Testing eight moments of three qubits

X, Y, Z are Pauli matrices. Does any state have these means?
  (a) ⟨Z₁⟩ = 0.4, ⟨Z₃⟩ = −0.8, ⟨X₁X₃⟩ = 0.1, ⟨X₂X₃⟩ = 0, ⟨Y₁Y₃⟩ = 0.8, ⟨Z₁Z₃⟩ = −0.1, ⟨X₁X₂Z₃⟩ = 0.4, ⟨Z₁X₂X₃⟩ = 0.4
  (b) ⟨Z₁⟩ = −0.2, ⟨Z₃⟩ = −0.4, ⟨X₁X₃⟩ = 0.4, ⟨X₂X₃⟩ = 0, ⟨Y₁Y₃⟩ = −0.8, ⟨Z₁Z₃⟩ = 0.4, ⟨X₁X₂Z₃⟩ = −0.8, ⟨Z₁X₂X₃⟩ = 0.8
  (c) ⟨Z₁⟩ = 0, ⟨Z₃⟩ = −0.8, ⟨X₁X₃⟩ = 0.2, ⟨X₂X₃⟩ = −0.8, ⟨Y₁Y₃⟩ = 0, ⟨Z₁Z₃⟩ = −0.2, ⟨X₁X₂Z₃⟩ = 0.2, ⟨Z₁X₂X₃⟩ = 0.5
  (d) ⟨Z₁⟩ = 0.4, ⟨Z₃⟩ = 0.7, ⟨X₁X₃⟩ = −0.1, ⟨X₂X₃⟩ = 0.2, ⟨Y₁Y₃⟩ = −0.3, ⟨Z₁Z₃⟩ = −0.2, ⟨X₁X₂Z₃⟩ = −0.1, ⟨Z₁X₂X₃⟩ = −0.5

(a) For A = x₁ + x₂·Z₁ + x₃·X₂X₃ + x₄·Z₃ + x₅·iX₁Y₃ with real x, every state has ⟨A†A⟩ = xᵀMx ≥ 0. Here Mᵢⱼ is the real part of ⟨Oᵢ†Oⱼ⟩, for the operators O in A:
  M₁₁ = 1; M₁₂ = ⟨Z₁⟩; M₁₃ = ⟨X₂X₃⟩; M₁₄ = ⟨Z₃⟩; M₁₅ = 0
  M₂₂ = 1; M₂₃ = ⟨Z₁X₂X₃⟩; M₂₄ = ⟨Z₁Z₃⟩; M₂₅ = −⟨Y₁Y₃⟩
  M₃₃ = 1; M₃₄ = 0; M₃₅ = −⟨X₁X₂Z₃⟩
  M₄₄ = 1; M₄₅ = ⟨X₁X₃⟩
  M₅₅ = 1
With the given numbers, M = [[1, 0.4, 0, −0.8, 0], [0.4, 1, 0.4, −0.1, −0.8], [0, 0.4, 1, 0, −0.4], [−0.8, −0.1, 0, 1, 0.1], [0, −0.8, −0.4, 0.1, 1]]. No principal 2 × 2 minor is negative. Completing squares,
  10xᵀMx = (2/5)(5x₁ + 2x₂ − 4x₄)² + (2/5)(2x₂ + 5x₃ − 2x₅)² + (1/90)(11x₂ + 18x₄ + 5x₅)² + (1/44190)(491x₂ − 631x₅)² − (436/491)x₅².

The squared forms are independent, so a negative coefficient makes xᵀMx negative for some x, and no state has these means. For example, A = 3 − 3Z₁ + 2Z₃ − 3iX₁Y₃ demands 31 − 18⟨Z₁⟩ + 12⟨Z₃⟩ − 12⟨Z₁Z₃⟩ − 18⟨Y₁Y₃⟩ − 12⟨X₁X₃⟩ ≥ 0, but 31 − 18·0.4 + 12·(−0.8) − 12·(−0.1) − 18·0.8 − 12·0.1 = −0.2.

(b) With the given numbers, M = [[1, −0.2, 0, −0.4, 0], [−0.2, 1, 0.8, 0.4, 0.8], [0, 0.8, 1, 0, 0.8], [−0.4, 0.4, 0, 1, 0.4], [0, 0.8, 0.8, 0.4, 1]]. Completing squares,
  5xᵀMx = (1/5)(5x₁ − x₂ − 2x₄)² + (1/5)(4x₂ + 5x₃ + 4x₅)² + (2/5)(2x₂ + 2x₄ + x₅)² + (1/35)(6x₄ + 7x₅)² + (11/7)x₄².

No square has a negative coefficient, which proves nothing by itself. But the means are those of |↑↑↑⟩ + |↑↑↓⟩ + |↑↓↑⟩ + |↑↓↓⟩ − |↓↑↑⟩ + |↓↑↓⟩ + 2|↓↓↓⟩ (with Z = 1 on ↑), of squared norm 10.

(c) With the given numbers, M = [[1, 0, −0.8, −0.8, 0], [0, 1, 0.5, −0.2, 0], [−0.8, 0.5, 1, 0, −0.2], [−0.8, −0.2, 0, 1, 0.2], [0, 0, −0.2, 0.2, 1]]. Completing squares,
  10xᵀMx = (2/5)(5x₁ − 4x₃ − 4x₄)² + (2/5)(−x₃ + x₄ + 5x₅)² + (1/20)(−5x₂ − 15x₃ + 8x₄)² + (5/28)(7x₂ + x₃)² − (288/35)x₃².

No state has these means: A = 1 + X₂X₃ + Z₃ demands 3 + 2⟨X₂X₃⟩ + 2⟨Z₃⟩ ≥ 0, but 3 + 2·(−0.8) + 2·(−0.8) = −0.2.

(d) With the given numbers, M = [[1, 0.4, 0.2, 0.7, 0], [0.4, 1, −0.5, −0.2, 0.3], [0.2, −0.5, 1, 0, 0.1], [0.7, −0.2, 0, 1, −0.1], [0, 0.3, 0.1, −0.1, 1]]. Completing squares,
  10xᵀMx = (1/10)(10x₁ + 4x₂ + 2x₃ + 7x₄)² + (1/10)(3x₂ + x₃ − x₄ + 10x₅)² + (1/500)(−45x₂ − 13x₃ + 50x₄)² + (1/34500)(345x₂ − 727x₃)² − (10622/1725)x₃².

No state has these means: A = 2 − 2Z₁ − X₂X₃ − 2Z₃ demands 13 − 8⟨Z₁⟩ − 4⟨X₂X₃⟩ − 8⟨Z₃⟩ + 4⟨Z₁X₂X₃⟩ + 8⟨Z₁Z₃⟩ ≥ 0, but 13 − 8·0.4 − 4·0.2 − 8·0.7 + 4·(−0.5) + 8·(−0.2) = −0.2.